A particle in a wavy disc with the harmonics 1 and 6

A hard wall follows (1.25ρ cos t, ρ sin t), with ρ = 1 + 0.2 cos t + 0.05 cos 6t. Bound the lowest eigenvalue λ of the continuum −∇² inside.

Bounds, including those on the sums u and v, are rounded outwards (lower ones down, upper ones up). Percentages come from the printed bounds.

The area is 1.2765625π, so Faber–Krahn gives λ ≥ 4.530. In polar coordinates, these two sums solve −∇²ψ = k²ψ exactly, for k = 2.14 and 2.2:

u = J₀(2.14r) + 0.46 J₁(2.14r) cos θ + 0.39 J₂(2.14r) cos 2θ + 0.09 J₃(2.14r) cos 3θ − 0.69 J₄(2.14r) cos 4θ − 0.8 J₅(2.14r) cos 5θ + 21 J₆(2.14r) cos 6θ − 37 J₇(2.14r) cos 7θ
v = J₀(2.2r) + 0.49 J₁(2.2r) cos θ + 0.36 J₂(2.2r) cos 2θ + 0.17 J₃(2.2r) cos 3θ − 0.52 J₄(2.2r) cos 4θ − 1.3 J₅(2.2r) cos 5θ + 19 J₆(2.2r) cos 6θ − 33 J₇(2.2r) cos 7θ

Along the part of the wall that symmetry doesn't repeat, with each term rounded to three decimals and left out if that gives zero:

t | r, θ | u on the wall | v on the wall
0° | 1.563, 0.0° | −0.354 + 0.093 + 0.185 + 0.033 − 0.125 − 0.054 + 0.423 − 0.188 = 0.013 | −0.371 + 0.080 + 0.168 + 0.064 − 0.101 − 0.097 + 0.441 − 0.199 = −0.015
15° | 1.473, 12.1° | −0.307 + 0.126 + 0.173 + 0.024 − 0.070 − 0.021 + 0.093 − 0.012 = 0.006 | −0.331 + 0.117 + 0.158 + 0.048 − 0.057 − 0.038 + 0.097 − 0.013 = −0.019
30° | 1.339, 24.8° | −0.211 + 0.162 + 0.122 + 0.007 + 0.013 + 0.016 − 0.160 + 0.070 = 0.019 | −0.241 + 0.160 + 0.113 + 0.014 + 0.010 + 0.029 − 0.168 + 0.074 = −0.009
45° | 1.292, 38.7° | −0.170 + 0.151 + 0.041 − 0.010 + 0.064 + 0.024 − 0.095 − 0.001 = 0.004 | −0.202 + 0.151 + 0.038 − 0.021 + 0.053 + 0.043 − 0.100 − 0.001 = −0.039
60° | 1.228, 54.2° | −0.110 + 0.125 − 0.057 − 0.021 + 0.048 + 0.096 − 0.038 = 0.043 | −0.143 + 0.126 − 0.053 − 0.041 + 0.040 − 0.001 + 0.101 − 0.040 = −0.011
75° | 1.071, 71.5° | 0.059 + 0.079 − 0.128 − 0.013 − 0.010 − 0.011 + 0.020 + 0.012 = 0.008 | 0.025 + 0.082 − 0.122 − 0.027 − 0.009 − 0.019 + 0.021 + 0.013 = −0.036
90° | 0.950, 90.0° | 0.205 − 0.140 − 0.025 − 0.028 = 0.012 | 0.172 − 0.134 − 0.021 − 0.029 = −0.012
105° | 0.966, 108.5° | 0.185 − 0.083 − 0.114 + 0.010 − 0.007 + 0.007 + 0.011 − 0.006 = 0.003 | 0.152 − 0.088 − 0.109 + 0.021 − 0.006 + 0.012 + 0.012 − 0.007 = −0.013
120° | 1.015, 125.8° | 0.126 − 0.151 − 0.048 + 0.014 + 0.025 + 0.033 + 0.011 = 0.010 | 0.093 − 0.158 − 0.046 + 0.027 + 0.021 + 0.035 + 0.011 = −0.017
135° | 0.972, 141.3° | 0.178 − 0.205 + 0.032 + 0.006 + 0.024 − 0.007 − 0.019 = 0.009 | 0.145 − 0.216 + 0.030 + 0.011 + 0.020 − 0.012 − 0.021 = −0.043
150° | 0.926, 155.2° | 0.234 − 0.241 + 0.088 − 0.003 + 0.004 − 0.003 − 0.021 − 0.006 = 0.052 | 0.202 − 0.255 + 0.084 − 0.006 + 0.003 − 0.006 − 0.022 − 0.007 = −0.007
165° | 0.996, 167.9° | 0.148 − 0.254 + 0.136 − 0.011 − 0.020 + 0.004 + 0.011 + 0.001 = 0.015 | 0.115 − 0.267 + 0.129 − 0.022 − 0.016 + 0.007 + 0.011 + 0.001 = −0.042
180° | 1.063, 180.0° | 0.070 − 0.250 + 0.160 − 0.016 − 0.037 + 0.010 + 0.052 + 0.015 = 0.004 | 0.035 − 0.261 + 0.151 − 0.032 − 0.031 + 0.019 + 0.055 + 0.016 = −0.048

A fine grid with a bound on the second derivative proves u ≥ 0.0012 and v ≤ −0.0057 on the whole wall. As v(0) = 1, a nodal domain of v lies inside, so λ ≤ 2.2² = 4.84. If u were negative somewhere inside, that nodal domain would have the level 2.14², and so by Faber–Krahn an area of at least 1.262π. For r ≤ 0.15, |Jₘ(x)| ≤ (x/2)ᵐ/m! gives u ≥ J₀(0.321) − 0.079 > 0. The remaining area 1.2540625π is too small. So u is positive, and by Barta λ ≥ 2.14² = 4.5796. Linear programs for the coefficients, which must leave a margin for the gaps in the grid, give:

highest order | lower | upper | gap/upper | time
0 | 2.36 | 6.75 | 65% | 0.3 s
1 | 3.24 | 6.41 | 49% | 0.4 s
2 | 4.16 | 5.11 | 19% | 0.4 s
4 | 4.20 | 5.11 | 18% | 0.6 s
7 | 4.59 | 4.78 | 4.0% | 0.8 s
11 | 4.648 | 4.729 | 1.7% | 1.3 s
17 | 4.667 | 4.710 | 0.91% | 2.0 s

The best lower bound, 4.667, beats Faber–Krahn by 3.0%.